The best order of 6 unequal parallel dipoles on a ring

6 classical particles move on a circle of radius 1: 1 of kind A (moment q = 1), 2 of kind B (moment q = 2), 1 of kind C (moment q = 3), 1 of kind D (moment q = 4) and 1 of kind E (moment q = 6). A pair at chord distance r adds qq′/r³. Find the order in the ground state, and enclose its energy E₀.

Bounds, including the cost of other orders, are rounded outwards (lower ones down, upper ones up), and the closest rival's energy down and its slack up. Percentages come from the printed bounds.

Clusters first. Each pair is best off diametrically opposite, which gives AB 2 × 0.25, AC 1 × 0.375, AD 1 × 0.5, AE 1 × 0.75, BB 1 × 0.5, BC 2 × 0.75, BD 2 × 1, BE 2 × 1.5, CD 1 × 1.5, CE 1 × 2.25, DE 1 × 3. So E₀ ≥ 15.875. The sum of a triple's three such pair energies has the minimum (certified as below) ABB 1.503 (×1), ABC 2.027 (×2), ABD 2.531 (×2), ABE 3.503 (×2), ACD 3.387 (×1), ACE 4.675 (×1), ADE 5.805 (×1), BBC 3.057 (×1), BBD 3.771 (×1), BBE 5.142 (×1), BCD 4.918 (×2), BCE 6.659 (×2), BDE 8.108 (×2), CDE 10.221 (×1). Each pair lies in 4 triples, and dividing the total by 4 gives E₀ ≥ 23.26. The 15 clusters of 4, divided by 6, give 32.19. The 6 clusters of 5, divided by 4, give 42.93.

In a fixed cyclic order a pair's angle θ stays between 0 and 2π, and with r = 2 sin(θ/2) its energy has a second derivative of at least (3/32)qq′. Under shifts δ with Σqδ = 0, the pairs' Taylor terms ½ × (3/32)qq′(δ − δ′)² add up to (27/32)Σqδ², as Σq = 18. So trial angles with net torques G (per radian) bound their whole order by E ≥ E_trial − Σ (8/27)G²/q. Take ADBCBE at 0, 54.1, 115.9, 173.6, 231.6, 300.2 degrees. For each later particle, a row gives the distance, the pair energy and the torque on that particle, each calculated from the angles.
A₁ | 0.91, 5.316192, 15.6167 | 1.695, 0.410572, 0.3856 | 1.997, 0.37676, 0.0316 | 1.801, 0.342571, −0.2484 | 0.997, 6.054772, −15.7944
D₂ | 1.027, 7.383699, 18.5059 | 1.728, 2.327009, 2.0356 | 2, 1.000714, 0.0328 | 1.676, 5.094319, −4.9719
B₃ | 0.965, 6.676058, 18.178 | 1.693, 0.823846, 0.7767 | 1.999, 1.503172, −0.0846
C₄ | 0.97, 6.581844, 17.8109 | 1.787, 3.155632, 2.3807
B₅ | 1.127, 8.382031, 18.4314
particle | G | slack
A₁ | 0.0089 | 2.35×10⁻⁵
D₂ | 0.0143 | 1.51×10⁻⁵
B₃ | 0.0214 | 6.78×10⁻⁵
C₄ | 0.0536 | 0.000284
B₅ | −0.0594 | 0.000523
E₆ | −0.0388 | 7.43×10⁻⁵
The rows' pair energies sum to 12.500867 + 15.805741 + 9.003076 + 9.737476 + 8.382031. The minimum for ADBCBE is therefore in [55.42820, 55.42920].

trial for ADBCBE | lower | upper | gap/E₀
equal spacing | −5 | 57 | 112%
equilibrium rounded to 5° | 41 | 56 | 27%
equilibrium rounded to 1° | 55.26 | 55.44 | 0.32%
equilibrium rounded to 0.1° | 55.42820 | 55.42920 | 0.0018%
Measured from the final upper bound, the cluster bounds leave 71%, 58%, 42% and 23%.

The closest rival, ACBDBE, taken at 0, 50.1, 107.7, 169.5, 231.8, 300.6, has the torques 0.021, −0.093, −0.001, −0.023, 0.018, 0.079, so it can't go below its energy less its slack, 55.5089 − 0.0014 = 55.5075. Certifying all 30 orders (up to rotation and reflection) at their equilibria, in interval arithmetic, took 0.06 s. The table has the lowest 14 and the highest two.
rank | order | spacings, each to the nearest degree | E, at least
1 | ADBCBE | 54, 62, 58, 58, 69, 60 | 55.42915
2 | ACBDBE | 50, 58, 62, 62, 69, 59 | 55.5088
3 | ADCBBE | 54, 68, 58, 53, 68, 60 | 55.588
4 | ACDBBE | 50, 68, 62, 53, 68, 59 | 55.613
5 | ACBEBD | 50, 58, 69, 69, 62, 53 | 55.689
6 | ABDCBE | 45, 62, 68, 58, 69, 59 | 55.720
7 | ADBBCE | 54, 62, 52, 58, 75, 60 | 55.761
8 | ABCDBE | 45, 57, 68, 62, 69, 59 | 55.778
9 | ABDBCE | 45, 61, 62, 58, 75, 59 | 55.863
10 | ABEBCD | 45, 68, 69, 58, 68, 53 | 55.897
11 | ACEBBD | 50, 75, 68, 53, 61, 53 | 55.924
12 | ABECBD | 45, 68, 75, 58, 62, 53 | 56.051
13 | ABEBDC | 45, 68, 69, 62, 67, 49 | 56.068
14 | ACBBDE | 50, 57, 52, 62, 80, 59 | 56.131
29 | ABBDEC | 44, 52, 61, 80, 74, 49 | 56.95
30 | ABCEDB | 44, 57, 74, 80, 61, 44 | 57.12
The first equilibrium's energy is at most 55.42916. So 55.42915 ≤ E₀ ≤ 55.42916, and the ground state is ADBCBE. Any inequivalent order costs at least 0.079 more, about 0.14% of E₀.